A correlation in the repulsive lattice gas on the ruby lattice

The infinite ruby lattice has sites A to F in each cell (x,y). The bonds are A–B, A–C, A–D(−1,0), A–E(0,−1), B–C, B–D, B–F(0,−1), C–E, C–F(−1,0), D–E, D–F, E–F and their translates, where a bare letter means cell 0. Each site holds n = 0 or 1 particles. The Boltzmann weight has a factor (1/3)^(nᵢnⱼ) for each bond and 6^nᵢ for each site. Bound ⟨nᵢnⱼ⟩ on sites B and D(−1,0), averaged over the lattice's symmetries, in any periodic Gibbs state.

Bounds are rounded outwards (lower ones down, upper ones up), and the gaps between them come from the printed numbers.

Averaging over lattice symmetries keeps a state Gibbs. In a Gibbs state any finite set of free sites has Boltzmann probabilities given its boundary (the Dobrushin–Lanford–Ruelle equations), but the boundary's distribution is unknown. So any quantity's average lies between its least and greatest conditional mean, and terms that average to zero by symmetry may be added to it first. The tables give these conditional means, with one boundary state for each distinct row of means, and in each ⟨X⟩ is the wanted average.

Let site 0 = A be free, with the boundary 1 = B, 2 = C, 3 = D(−1,0), 4 = E(0,−1). Take X = (n₁n₃ + n₂n₄)/2, Y = n₀ and V = (n₁ + n₂)/2. By symmetry ⟨Y⟩ = ⟨V⟩.
boundary | odds 0:1 | X | Y | V | X + (5/9)(Y − V)
0000 | 1:6 | 0 | 6/7 | 0 | 0.476
0001 | 1:2 | 0 | 2/3 | 0 | 0.370
0011 | 3:2 | 0 | 2/5 | 0 | 0.222
0100 | 1:2 | 0 | 2/3 | 1/2 | 0.093
0101 | 3:2 | 1/2 | 2/5 | 1/2 | 0.444
0110 | 3:2 | 0 | 2/5 | 1/2 | −0.056
0111 | 9:2 | 1/2 | 2/11 | 1/2 | 0.323
1100 | 3:2 | 0 | 2/5 | 1 | −0.333
1101 | 9:2 | 1/2 | 2/11 | 1 | 0.045
1111 | 27:2 | 1 | 2/29 | 1 | 14/29
X is least at 0000, 0001 and four other rows, so ⟨X⟩ ≥ 0. X + (5/9)(Y − V) is greatest at 1111, so ⟨X⟩ ≤ 14/29.

Let sites 0 = A and 1 = B be free, with the boundary 2 = C, 3 = D(−1,0), 4 = E(0,−1), 5 = D, 6 = F(0,−1). Take X = (n₀n₅ + n₁n₃)/2, Y = (n₀ + n₁)/2, V = (n₃ + n₅)/2 and W = (n₂n₄ + n₂n₆)/2. By symmetry ⟨Y⟩ = ⟨V⟩ and ⟨X⟩ = ⟨W⟩.
boundary | odds 00:01:10:11 | X | Y | V | W | X + (5/22)(Y − V) − (4/23)(X − W) | X + (3/11)(Y − V) − (3/13)(X − W)
00000 | 1:6:6:12 | 0 | 18/25 | 0 | 0 | 0.164 | 0.196
00001 | 1:2:6:4 | 0 | 8/13 | 0 | 0 | 0.140 | 0.168
00010 | 1:2:6:4 | 5/13 | 8/13 | 1/2 | 0 | 0.344 | 1217/3718
00011 | 3:2:18:4 | 11/27 | 14/27 | 1/2 | 0 | 0.341 | 0.318
00101 | 3:6:6:4 | 0 | 10/19 | 0 | 0 | 0.120 | 0.144
00110 | 3:6:6:4 | 5/19 | 10/19 | 1/2 | 0 | 0.223 | 0.210
00111 | 9:6:18:4 | 11/37 | 16/37 | 1/2 | 0 | 0.230 | 0.210
01010 | 3:6:6:4 | 10/19 | 10/19 | 1 | 0 | 0.327 | 0.276
01011 | 9:6:18:4 | 16/37 | 16/37 | 1 | 0 | 0.228 | 0.178
01111 | 27:18:18:4 | 22/67 | 22/67 | 1 | 0 | 0.1186 | 0.069
10001 | 9:6:18:4 | 0 | 16/37 | 0 | 1/2 | 0.185 | 0.233
10011 | 27:6:54:4 | 29/91 | 34/91 | 1/2 | 1/2 | 0.321 | 0.326
10101 | 27:18:18:4 | 0 | 22/67 | 0 | 1 | 0.249 | 0.320
10110 | 27:18:18:4 | 11/67 | 22/67 | 1/2 | 1/2 | 0.184 | 0.195
10111 | 81:18:54:4 | 29/157 | 40/157 | 1/2 | 1 | 0.271 | 0.306
11011 | 81:18:54:4 | 40/157 | 40/157 | 1 | 1/2 | 0.128 | 0.108
11111 | 243:54:54:4 | 58/355 | 58/355 | 1 | 1 | 0.119 | 0.128
X + (5/22)(Y − V) − (4/23)(X − W) is least at 01111, so ⟨X⟩ ≥ 0.1186. X + (3/11)(Y − V) − (3/13)(X − W) is greatest at 00010, so ⟨X⟩ ≤ 1217/3718.

Let sites 0 = A, 1 = B and 2 = C be free, with the boundary 3 = D(−1,0), 4 = E(0,−1), 5 = D, 6 = F(0,−1), 7 = E, 8 = F(−1,0). Take X = (n₀n₅ + n₀n₇ + n₁n₃ + n₁n₈ + n₂n₄ + n₂n₆)/6, Y = (n₀ + n₁ + n₂)/3 and V = (n₃ + n₄ + n₅ + n₆ + n₇ + n₈)/6. By symmetry ⟨Y⟩ = ⟨V⟩.
boundary | X | Y | V | X + (3/14)(Y − V) | X + (3/8)(Y − V)
000000 | 0 | 38/63 | 0 | 0.129 | 0.226
000001 | 37/339 | 62/113 | 1/6 | 0.191 | 0.252
000011 | 182/789 | 134/263 | 1/3 | 0.268 | 0.297
000101 | 74/573 | 94/191 | 1/3 | 0.163 | 0.189
000110 | 104/573 | 94/191 | 1/3 | 0.216 | 0.241
000111 | 19/85 | 38/85 | 1/2 | 0.212 | 0.204
001010 | 134/573 | 94/191 | 1/3 | 0.268 | 0.293
001011 | 27/85 | 38/85 | 1/2 | 0.306 | 81/272
001111 | 0.3264 | 358/911 | 2/3 | 0.268 | 0.224
010101 | 67/305 | 134/305 | 1/2 | 0.207 | 0.197
010111 | 0.231 | 254/647 | 2/3 | 0.172 | 0.128
011011 | 0.277 | 254/647 | 2/3 | 0.218 | 0.174
011110 | 0.324 | 254/647 | 2/3 | 0.265 | 0.221
011111 | 0.300 | 0.340 | 5/6 | 0.194 | 0.115
111111 | 0.28186 | 0.28186 | 1 | 0.12797 | 0.013
X + (3/14)(Y − V) is least at 111111, so ⟨X⟩ ≥ 0.1279. X + (3/8)(Y − V) is greatest at 001011, so ⟨X⟩ ≤ 81/272.

Using every such identity gives a linear program for the boundary states' probabilities. Each row below adds one set of free sites, which replaces any that it contains. Gaps are relative to |⟨nᵢnⱼ⟩|, which is 0.221 at the last row's midpoint.
region added | unknowns | ⟨nᵢnⱼ⟩ ≥ | ⟨nᵢnⱼ⟩ ≤ | gap | time
each single site | 10 | 0.000 | 0.457 | 207% | 0.02 s
A, B | 20 | 0.140 | 0.285 | 66% | 0.02 s
D(−1,0), A | 56 | 0.162 | 0.271 | 49% | 0.05 s
A, B, C | 52 | 0.162 | 0.265 | 47% | 0.04 s
E(0,−1), A, B | 80 | 0.162 | 0.261 | 45% | 0.08 s
E(0,−1), F(0,−1), A, B | 40 | 0.162 | 0.261 | 45% | 0.04 s
D(−1,0), F(−1,0), A, B, C | 72 | 0.204 | 0.240 | 16% | 0.06 s
D(−1,0), E(−1,0), F(−1,0), A, B, C | 76 | 0.207 | 0.235 | 13% | 0.07 s
B(−1,0), C(−1,0), D(−1,0), E(−1,0), F(−1,0), A, C | 212 | 0.213 | 0.229 | 7.2% | 0.7 s
D(0,−1), E(0,−1), F(0,−1), A(1,−1), B(1,−1), C(1,−1), A, B | 512 | 0.2175 | 0.2244 | 3.1% | 6 s

In row 8, the range is [0.101, 0.334] from one region and its own symmetries alone, [0.197, 0.248] with identities between single sites and [0.206, 0.236] with those between pairs. With the weight (1/3)^(nᵢnⱼ) changed to w^(nᵢnⱼ), row 8 gives [0.117, 0.174] at w = 1/8, [0.147, 0.193] at w = 1/5, [0.309, 0.320] at w = 1/2 and [0.443, 0.446] at w = 2/3.